Two-electron density-matrix bounds for SrCl, (7e, 7o)

The bond length is set to 2.59 Å. H is the Coulomb Hamiltonian of 7 electrons in the 7 natural orbitals of a ²A₁ CASSCF/def2-SVP (core potential on Sr) solution, with 10 inner orbitals (6 a₁, 2 b₁, 2 b₂) kept full. This finite model is defined by its integrals in double precision, and its lower bounds say nothing about the continuum.

Orbitals (C2v labels; main atomic weights; outer means beyond the valence shells):
1 (b₁), 2 (b₂): Cl 3pπ
3 (a₁): σ on Cl; Cl 3p 63%, Cl 3s 30%
4 (a₁): σ on Sr; Sr 5s 84%, Sr 5p 13%
5 (a₁): outer σ
6 (b₁), 7 (b₂): outer Cl pπ

The determinant Φ with occupations |2221000⟩ and unpaired spins up lies at −489.7934 hartree. E is H's lowest doublet eigenvalue, in millihartree (mEh) from there, and −E will be called the correlation energy. How closely does each positivity condition bound E, and what does it forbid?

Energy bounds are rounded outwards (lower ones down, upper ones up). The gaps and percentages that follow come from the printed numbers, and are rounded down where marked ≥.

⟨H⟩ is linear in the one- and two-electron density matrices (the moments), so its minimum under conditions that every state obeys is a lower bound, here certified in interval arithmetic. The minimizing moments are called the optimum. With annihilators a, occupations n = a†a and their total N, ⟨B†B⟩ ≥ 0 for any linear combination B of monomials aa (D), a†a† (Q) or a†a (G). For aaa (T1) or a†aa (T2), the three-electron terms cancel in ⟨B†B + BB†⟩ ≥ 0. With S_z = S = 1/2, the sum rules are ⟨X(N↑ − 4)⟩ = ⟨X(N↓ − 3)⟩ = ⟨XS₊⟩ = 0 for X = 1 or a†a. They fix 6 ↑↑, 12 ↑↓ and 3 ↓↓ electron pairs, and 3, 12 and 6 hole pairs. The 503 distinct moments fill blocks of these sizes.
operators | A₁ | A₂ | B₁ | B₂
D, Q, ΔS_z = 0 | 17 | 8 | 12 | 12
D, Q, ΔS_z = ±1 | 5 | 4 | 6 | 6
G, ΔS_z = 0 | 34 | 16 | 24 | 24
G, ΔS_z = ±1 | 17 | 8 | 12 | 12
T1, ΔS_z = ±1/2 | 39 | 36 | 36 | 36
T1, ΔS_z = ±3/2 | 7 | 12 | 8 | 8
T2, ΔS_z = ±1/2 | 138 | 108 | 122 | 122
T2, ΔS_z = ±3/2 | 39 | 36 | 36 | 36

H couples Φ by V = 133 mEh to a function with occupations |1211110⟩ that lies Δ = 2203 above it, so those two alone reach about Δ/2 − √(V² + Δ²/4) = −8.0. Full CI (208 ²A₁ functions) gives a state Ψ with the leading weights |2221000⟩ 0.985, |1211110⟩ 0.0028, |2111101⟩ 0.0028, |1121011⟩ 0.0025, |2201200⟩ 0.0024, |0221020⟩ 0.0016 and occupations 1.991, 1.991, 1.988, 1.000, 0.011, 0.009, 0.009. Ψ proves E ≤ −36.0028 and is numerically exact, so a lower bound's gap to that is its own slack. Among cheaper upper bounds, CISD (47 functions) gives −35.43, CISDT (123 functions) gives −35.44 and CISDTQ (185 functions) gives −36.0008, with excitations counted by orbital occupations.

In the ladder, Pauli caps each spin orbital at one electron. An eigenvalue is the least value of a condition's mean square over B with coefficients of norm 1, and the last column has those below −10⁻⁵ of the next two conditions, at each optimum.
conditions | E ≥ | gap | gap over −E | seconds | eigenvalues
D | −1450 | 1413.9972 | 3927% | 0.2 | Q −2.5, G −8.9
D+Pauli | −945 | 908.9972 | 2525% | 0.2 | Q −1.0, G −2.8
DQ | −190.1 | 154.0972 | 428% | 0.3 | G −0.47, T1 −0.084
DG | −40.19 | 4.1872 | 12% | 0.4 | Q −0.0085, T1 −0.0084
DQG | −38.02 | 2.0172 | 5.6% | 0.5 | T1 −0.0025, T2 −0.0036
DQG+T1 | −36.469 | 0.4662 | 1.3% | 0.9 | T2 −0.00024
DQG+T2 | −36.0370 | 0.0342 | 0.095% | 4.8 | –
DQG+T1+T2 | −36.0368 | 0.0340 | 0.094% | 4.6 | –

D alone lets orbital 4 [σ on Sr] hold 3.49 electrons, and Pauli closes 36% of the D gap.

The D+Pauli optimum violates Q, for example on orbital 4 [σ on Sr]. For B = a†₄↑a†₄↓, B†B = (1−n₄↑)(1−n₄↓) = 1 − n₄↑ − n₄↓ + n₄↑n₄↓ has the rounded mean 0.000 in Ψ, but −0.960 in that optimum. In all, Q closes 83% of the D+Pauli gap. Imposing this inequality alone gives E ≥ −764, or 24% of the gain from Q.

The DQ optimum violates G, for example on orbitals 1, 2 [Cl 3pπ] and 6, 7 [outer Cl pπ]. Take B₁ = a†₆↑a₁↑, B₂ = a†₇↓a₂↓ and B₃ = a†₁↓a₆↓.
rounded mean of | Ψ | DQ
B₁†B₁ = n₁↑(1−n₆↑) = n₁↑ − n₁↑n₆↑ | 0.995 | 0.970
B₂†B₂ = n₂↓(1−n₇↓) = n₂↓ − n₂↓n₇↓ | 0.995 | 0.970
B₃†B₃ = (1−n₁↓)n₆↓ = n₆↓ − n₁↓n₆↓ | 0.004 | 0.030
B₁†B₂ = a†₁↑a₆↑a†₇↓a₂↓ = −a†₁↑a†₇↓a₆↑a₂↓ | −0.003 | 0.000
B₁†B₃ = a†₁↑a₆↑a†₁↓a₆↓ = a†₁↑a†₁↓a₆↓a₆↑ | −0.040 | −0.175
B₂†B₃ = a†₂↓a₇↓a†₁↓a₆↓ = a†₁↓a†₂↓a₇↓a₆↓ | 0.021 | 0.169
For B = B₁ − B₂ + 4B₃, the last column gives ⟨B†B⟩ = 0.970 + 0.970 + 16×0.030 − 2×0.000 − 8×0.175 − 8×0.169 = −0.332, against 1.572 in Ψ. In all, G closes 99% of the DQ gap. Imposing this 3×3 block alone gives E ≥ −184.0, or 4.0% of the gain from G. All of G on these 4 orbitals gives E ≥ −146.1, or 29% of that gain.

The DG optimum violates Q, for example on orbitals 1 [Cl 3pπ] and 6 [outer Cl pπ]. Take B₁ = a†₆↑a†₆↓ and B₂ = a†₁↑a†₁↓.
rounded mean of | Ψ | DG
B₁†B₁ = (1−n₆↑)(1−n₆↓) = 1 − n₆↑ − n₆↓ + n₆↑n₆↓ | 0.9925 | 0.9928
B₂†B₂ = (1−n₁↑)(1−n₁↓) = 1 − n₁↑ − n₁↓ + n₁↑n₁↓ | 0.0017 | 0.0013
B₁†B₂ = a₆↓a₆↑a†₁↑a†₁↓ = a†₁↑a†₁↓a₆↓a₆↑ | −0.0397 | −0.0486
In the last column the cross term's size exceeds the Cauchy–Schwarz limit √(0.9928×0.0013) = 0.0359. For B = B₁ + 15B₂, ⟨B†B⟩ = 0.9928 + 225×0.0013 − 30×0.0486 = −0.1727, against 0.1840 in Ψ. In all, Q closes 52% of the DG gap. Imposing this 2×2 block alone gives E ≥ −40.16, or 1.4% of the gain from Q. All of Q on these 2 orbitals gives E ≥ −40.16, or 1.4% of that gain.

The DQG optimum violates T1, for example on orbitals 1, 2 [Cl 3pπ] and 6, 7 [outer Cl pπ]. Take B₁ = a₆↓a₂↓a₂↑ and B₂ = a₇↑a₂↓a₁↓ (braces are anticommutators).
rounded mean of | Ψ | DQG
{B₁†, B₁} = n₂↑n₂↓n₆↓ + (1−n₂↑)(1−n₂↓)(1−n₆↓) = 1 − n₂↑ − n₂↓ − n₆↓ + n₂↑n₂↓ + n₂↑n₆↓ + n₂↓n₆↓ | 0.0050 | 0.0045
{B₂†, B₂} = n₁↓n₂↓n₇↑ + (1−n₁↓)(1−n₂↓)(1−n₇↑) | 0.0026 | 0.0007
{B₁†, B₂} = [n₂↓ + (1−n₂↓)]a†₂↑a†₆↓a₇↑a₁↓ = a†₂↑a†₆↓a₇↑a₁↓ | 0.0030 | 0.0031
In the last column the cross term's size exceeds the Cauchy–Schwarz limit √(0.0045×0.0007) = 0.0018. For B = B₁ − 2B₂, ⟨B†B + BB†⟩ = 0.0045 + 4×0.0007 − 4×0.0031 = −0.0051, against 0.0034 in Ψ. In all, T1 closes 77% of the DQG gap. Imposing this 2×2 block alone gives E ≥ −37.964, or 3.6% of the gain from T1. All of T1 on these 4 orbitals gives E ≥ −37.727, or 19% of that gain.

The DQG optimum violates T2, for example on orbitals 1 [Cl 3pπ], 3 [σ on Cl], 5 [outer σ] and 6 [outer Cl pπ]. Take B₁ = a†₃↓a₆↓a₃↑ and B₂ = a†₁↑a₅↑a₃↑.
rounded mean of | Ψ | DQG
{B₁†, B₁} = n₃↑(1−n₃↓)n₆↓ + (1−n₃↑)n₃↓(1−n₆↓) = n₃↓ − n₃↑n₃↓ + n₃↑n₆↓ − n₃↓n₆↓ | 0.0025 | 0.0014
{B₂†, B₂} = (1−n₁↑)n₃↑n₅↑ + n₁↑(1−n₃↑)(1−n₅↑) | 0.0010 | −0.0003
{B₁†, B₂} = −[n₃↑ + (1−n₃↑)]a†₁↑a†₆↓a₅↑a₃↓ = −a†₁↑a†₆↓a₅↑a₃↓ | −0.0006 | −0.0015
The last column's −0.0003 for B₂ is already impossible, and the cross term makes it worse. For B = B₁ + B₂, ⟨B†B + BB†⟩ = 0.0014 − 0.0003 − 2×0.0015 = −0.0019, against 0.0023 in Ψ. In all, T2 closes 98% of the DQG gap. Imposing this 2×2 block alone gives E ≥ −37.886, or 6.8% of the gain from T2. All of T2 on these 4 orbitals gives E ≥ −37.373, or 33% of that gain.

The DQG+T1 optimum violates T2, for example on orbitals 1, 2 [Cl 3pπ], 3 [σ on Cl], 4 [σ on Sr], 5 [outer σ] and 6, 7 [outer Cl pπ]. Take B₁ = a†₁↓a₆↑a₃↑, B₂ = a†₂↓a₇↑a₃↑, B₃ = a†₃↓a₅↑a₄↑ and B₄ = a†₃↓a₅↑a₃↑, with {B₁†, B₃} = {B₂†, B₃} = 0.
rounded mean of | Ψ | DQG+T1
{B₁†, B₁} = (1−n₁↓)n₃↑n₆↑ + n₁↓(1−n₃↑)(1−n₆↑) = n₁↓ − n₁↓n₃↑ − n₁↓n₆↑ + n₃↑n₆↑ | 0.005916 | 0.005957
{B₂†, B₂} = (1−n₂↓)n₃↑n₇↑ + n₂↓(1−n₃↑)(1−n₇↑) | 0.005916 | 0.005957
{B₃†, B₃} = (1−n₃↓)n₄↑n₅↑ + n₃↓(1−n₄↑)(1−n₅↑) | 0.002792 | 0.002901
{B₄†, B₄} = n₃↑(1−n₃↓)n₅↑ + (1−n₃↑)n₃↓(1−n₅↑) | 0.000419 | 0.000273
{B₁†, B₂} = −[n₃↑ + (1−n₃↑)]a†₂↓a†₆↑a₇↑a₁↓ = −a†₂↓a†₆↑a₇↑a₁↓ | −0.000646 | −0.000636
{B₁†, B₄} = −[n₃↑ + (1−n₃↑)]a†₃↓a†₆↑a₅↑a₁↓ = −a†₃↓a†₆↑a₅↑a₁↓ | 0.000922 | 0.000915
{B₂†, B₄} = −[n₃↑ + (1−n₃↑)]a†₃↓a†₇↑a₅↑a₂↓ = −a†₃↓a†₇↑a₅↑a₂↓ | −0.000922 | −0.000915
{B₃†, B₄} = [(1−n₃↓)n₅↑ − n₃↓(1−n₅↑)]a†₄↑a₃↑ = −(n₃↓ − n₅↑)a†₄↑a₃↑ | 0.000378 | 0.000426
For B = B₁ − B₂ + B₃ − 6B₄, the last column gives ⟨B†B + BB†⟩ = 0.005957 + 0.005957 + 0.002901 + 36×0.000273 + 2×0.000636 − 12×0.000915 − 12×0.000915 − 12×0.000426 = −0.001157, against 0.004336 in Ψ. In all, T2 closes 93% of the DQG+T1 gap. Imposing this 4×4 block alone gives E ≥ −36.466, or 0.7% of the gain from T2.

The optima's moments, here and above, are uncertified. In this selection, n with no arrow counts both spins.
rounded mean of | Ψ | DQG+T1+T2 | DQG+T1 | DQG | DQ
n₁, n₂ | 1.991 | 1.991 | 1.991 | 1.990 | 1.940
n₃ | 1.988 | 1.988 | 1.988 | 1.988 | 1.940
n₄ | 1.000 | 1.000 | 1.000 | 1.000 | 1.002
n₅ | 0.011 | 0.011 | 0.012 | 0.013 | 0.058
n₆, n₇ | 0.009 | 0.009 | 0.010 | 0.010 | 0.060
a†₅↑a†₅↓a₃↓a₃↑ | −0.050 | −0.050 | −0.050 | −0.046 | −0.164
a†₆↑a†₆↓a₁↓a₁↑ | −0.040 | −0.040 | −0.041 | −0.039 | −0.175
a†₆↑a†₆↓a₃↓a₃↑ | −0.017 | −0.017 | −0.019 | −0.034 | −0.034

So −36.0368 ≤ E ≤ −36.0028. CISD provably holds at least 35.43/38.02 ≥ 93.1% of the correlation energy by DQG, and 35.43/36.0368 ≥ 98.3% by DQG+T1+T2.